Five protons in the 0h9/2 shell with an attraction in J = 8 pairs alone: bounds on the lowest I = 5/2 level

Five protons occupy one j = 9/2 orbit, a finite basis of 10 states. In MeV,
H = −n₈,
where n_J counts the pairs of angular momentum J = 0, 2, …, 8. The lowest level thus has as many J = 8 pairs as its quantum numbers permit. Bound E, the lowest of the two levels with total spin I = 5/2.

Bounds are rounded outwards (lower ones down, upper ones up), and the certificate's collected terms down. Gaps and percentages come from the printed numbers.

⟨H⟩ depends only on the mean n_J ≥ 0, so minimizing it under any conditions that every state obeys bounds E from below. There are 5·4/2 = 10 pairs, so E ≥ 10·(−1) = −10. Written as a sum over pairs, I² fixes X = 6 n₂ + 20 n₄ + 42 n₆ + 72 n₈ at I(I + 1) + 5·3·j(j + 1) = 35/4 + 1485/4 = 380. These sum rules give −5.28, at n₀ = 85/18 and n₈ = 95/18.

The square of the rank-k multipole operator (k = 2, …, 9) can't be negative. Recoupled into pairs, it is G_k = 5 + 2 Σ R_k(J) n_J ≥ 0, with R_k(J) = −10{9/2 9/2 J; 9/2 9/2 k} (a 6j symbol). With v particles unpaired (the seniority), the quasi-spin Casimir gives n₀ = (5 − v)(7 − v)/20. The levels divide into 1 with v = 3 and 1 with v = 5, so n₀ ≤ 2/5.

Of these 9 inequalities the minimum violates five. Each step imposes the violated one that raises the bound most. Only the closest runners-up are named, and bounds come from the unrounded minima.
1. G₃ = 5 − (858 n₀ + 299 n₂ − 347 n₄ − 160 n₆ + 420 n₈)/429 is −9.61 there. Imposing G₃ ≥ 0 gives E ≥ −4.40, at n₂ ≈ 3.47, n₄ ≈ 2.13 and n₈ ≈ 4.40. In its place, G₉ (which was −4.4) would give −4.64, n₀ ≤ 2/5 would give −4.89 and G₅ (which was −7.0) would give −5.05.
2. G₄ = 5 + (2574 n₀ + 39 n₂ − 1051 n₄ + 984 n₆ − 1116 n₈)/1287 is −0.45 there. Imposing G₄ ≥ 0 gives E ≥ −4.37, at n₀ ≈ 0.336, n₂ ≈ 2.88, n₄ ≈ 2.42 and n₈ ≈ 4.37.
Now all 9 hold. For a certificate, subtract the conditions with rounded multipliers, collect terms, and give all 10 pairs the lowest coefficient:
H ≥ H − 0.1636 G₃ − 0.06695 G₄ + 0.01354 (X − 380)
≥ −6.2980 + 0.1933 n₀ + 0.1932 n₂ + 0.1931 n₄ + 0.4564 n₆ + 0.1931 n₈
≥ −6.2980 + 10·0.1931 ≥ −4.37.
Leaving out one group at a time, the linear program falls to −4.89 without the odd-rank G_k and to −4.40 without the even-rank G_k, and can spare seniority.

Trial states in this sector bound E from above. The one of seniority 3, with n_J ≈ 0.40, 1.29, 3.37, 1.69, 3.25, gives E ≤ −3.24. The best I = 5/2 vector in 18 determinants (30 ms), with n_J ≈ 0, 2.70, 1.94, 2.03, 3.33, gives E ≤ −3.32. (A state of greatest G₂ does as well, to two decimals.) The best vector's excess of 1.05 MeV over −4.37 comes from the certificate's terms (multiplier times value in the unrounded state), led by 0.2633·2.03 for n₆ (51%), 0.1636·2.19 for G₃ (34%) and 0.06695·2.16 for G₄ (14%). The other 1% is rounding.

For O of the form a†a†a† (T1) or a†a†a (T2), the three-body terms of O†O + OO† ≥ 0 cancel, which leaves 22 matrix conditions on the n_J, of size ≤ 5. Step 2 violates ten, above all T2 at rank 3/2. That one implies 120 n₀ + 20 n₂ + 11 n₄ + 234 n₆ − 123 n₈ ≥ 0, where step 2 has −413, and this cut alone gives −3.81. With all 22, a minimum (uncertified) has n_J ≈ 0.40, 2.51, 1.68, 1.93, 3.47.
conditions | E ≥ | gap | time
sum rules | −5.28 | 196% | <1 ms
linear program | −4.37 | 105% | <1 ms
+ T1 | −3.49 | 17% | 20 ms
+ T2 | −3.48 | 16% | 40 ms
Gaps to the upper bound are shares of the 1 MeV spread of the pair energies. So −3.48 ≤ E ≤ −3.32 MeV, with the lower bound from the T2 row, whose own certificate isn't printed.

Nearby spins have these numbers of levels, two lower bounds and upper bound.
I | levels | linear program | + T1, T2 | E ≤
1/2 | 1 | −4.21 | −3.16 | −2.47
3/2 | 1 | −4.29 | −3.37 | −1.64
5/2 | 2 | −4.37 | −3.48 | −3.32
7/2 | 2 | −4.46 | −3.60 | −3.49
9/2 | 3 | −4.59 | −3.81 | −3.67
11/2 | 2 | −4.69 | −3.95 | −3.54
13/2 | 2 | −4.83 | −4.11 | −4.01
15/2 | 2 | −5.00 | −4.28 | −3.93
A further trial vector, of unrestricted spin, puts the ground state at or below −5.41. Run on all 12 possible spins, listed or not, the linear program leaves I = 21/2 or 25/2 for it, the least bound among the rest being −5.32 at I = 19/2. Adding T1 and T2 proves that I = 25/2, the least bound among the rest being −5.32 at I = 19/2, where only the linear program was run.